Bounds on the spin states of a dimer of σ-bonded four-orbital ions with 13 electrons

The cluster has eight orbitals and 13 electrons, with model parameters in eV:
- ion A: orbitals σ, a, b and c at ε = 0, with σ raised by 0.3; U = 4, J = 0.8
- ion B: orbitals σ, a, b and c at ε = −0.5, with σ raised by 0.3; U = 4, J = 0.8
Each atom has Σ εᵢnᵢ + U Σ nᵢ↑nᵢ↓, plus Kanamori's (U − 5J/2)nᵢnⱼ − 2J Sᵢ·Sⱼ + J(c†ᵢ↑c†ᵢ↓cⱼ↓cⱼ↑ + h.c.) for each pair of its orbitals. The hopping −t Σσ (c†ᵢσ cⱼσ + h.c.) has t = 0.6 for A(σ)–B(σ).

E(S) is this finite model's lowest energy with total spin S, measured from 78.7 eV, the rounded minimum without hopping. Which spin is lowest, and how much of the Hilbert space does a proof need?

Bounds are rounded outwards (lower ones down, upper ones up, after a tiny safety margin that can shift even round values). Unless stated otherwise, differences and percentages come from the printed numbers, and those marked ≤ are rounded up.

Write n(s) for an atom with n electrons and spin s. The atomic multiplets used below are
- A: 5(1/2) at 23.370, 23.8 and 26.030; 6(1) at 33.9; 6(0) at 35.5; 7(1/2) at 48.6
- B: 6(1) at 30.9; 6(0) at 32.331, 32.8 and 35.869; 7(1/2) at 44.8 and 45.1; 8(0) at 60.6

Sort the states of spin S into classes by the multiplet on each atom. If a state's parts have lengths xₖ, then ⟨H⟩ ≥ Σ fₖxₖ² − 2Σ τₖₗxₖxₗ, where fₖ is class k's atomic energy and τₖₗ, for l < k, is the norm of the hopping between two classes. So this comparison matrix's lowest eigenvalue bounds E(S) from below. H also conserves the parity of the electron count in each of {A(σ), B(σ)}, A(a), A(b), A(c), B(a), B(b) and B(c), so each parity sector can have its own matrix, and E(S) is at least the least of their bounds. Numerically a lowest state lies in (even, even, odd, even, even, even, even) for S = 1/2 and (odd, even, odd, even, even, even, odd) for S = 3/2. There the matrix has eight classes for S = 1/2 and two classes for S = 3/2.

class | A B | f | τ to earlier rows, S = 1/2 | τ to earlier rows, S = 3/2 | x² at the bound, S = 1/2 | true weight
1 | 6(1) 7(1/2) | 0 | – | no such state | 0.906 | 0.906
2 | 6(1) 7(1/2) | 0.3 | no such state | – | – | –
3 | 7(1/2) 6(1) | 0.8 | no such state | 0.600 to 2 | – | –
4 | 6(0) 7(1/2) | 1.6 | – | no such state | 0.007 | 0.007
5 | 7(1/2) 6(0) | 2.231 | 0.662 to 1, 0.382 to 4 | no such state | 0.069 | 0.069
6 | 7(1/2) 6(0) | 2.7 | – | no such state | <10⁻⁵ | <10⁻⁵
7 | 5(1/2) 8(0) | 5.27 | 0.642 to 1, 0.371 to 4 | no such state | 0.013 | 0.013
8 | 5(1/2) 8(0) | 5.7 | – | no such state | <10⁻⁵ | <10⁻⁵
9 | 7(1/2) 6(0) | 5.769 | 0.320 to 1, 0.185 to 4 | no such state | 0.003 | 0.003
10 | 5(1/2) 8(0) | 7.93 | 0.358 to 1, 0.207 to 4 | no such state | 0.002 | 0.002

With their entries unrounded, the matrices' lowest eigenvalues are at least −0.2944 and −0.1001. Next, keep all states below a cut in f. Alone they give an upper bound. Keeping their coupling to the rest, whose own block is replaced by floors from its comparison matrix, gives a lower bound. For S = 1/2 the cuts keep 39, 120 and 144 of 168 states. The last row is a verified diagonalization, and the others took 0.3 s in all.

method | E(1/2) | E(3/2)
classes by charge alone | ≥ −0.746 | ≥ −0.494
classes by multiplet | ≥ −0.295 | ≥ −0.101
classes by multiplet and parity | ≥ −0.295 | ≥ −0.101
cut at 1 eV | [−0.295, 0.001] | [−0.101, −0.099]
cut at 3 eV | [−0.295, −0.187] | [−0.101, −0.099]
cut at 6 eV | [−0.295, −0.278] | [−0.101, −0.099]
all states | [−0.2944, −0.2943] | [−0.1001, −0.0999]

For S = 1/2 the multiplet bound in the sector shown is tight to 10⁻⁶ eV before rounding. The ground state is a doublet, and the quartet is 194.2 to 194.5 meV higher. Given its upper bound, the rows down to classes by multiplet already exclude the other spin shown.

With every hopping scaled, the bound by multiplet and parity and a numerical eigenvector give these brackets.

factor | E(1/2) | E(3/2) | width/|E(1/2)|
0.25 | [−0.01922, −0.01921] | [−0.00001, 0.00001] | ≤0.06%
0.5 | [−0.07623, −0.07622] | [−0.00001, 0.00001] | ≤0.02%
1.5 | [−0.62536, −0.62535] | [−0.38408, −0.38407] | ≤0.01%
2 | [−1.03471, −1.03470] | [−0.67577, −0.67576] | ≤0.01%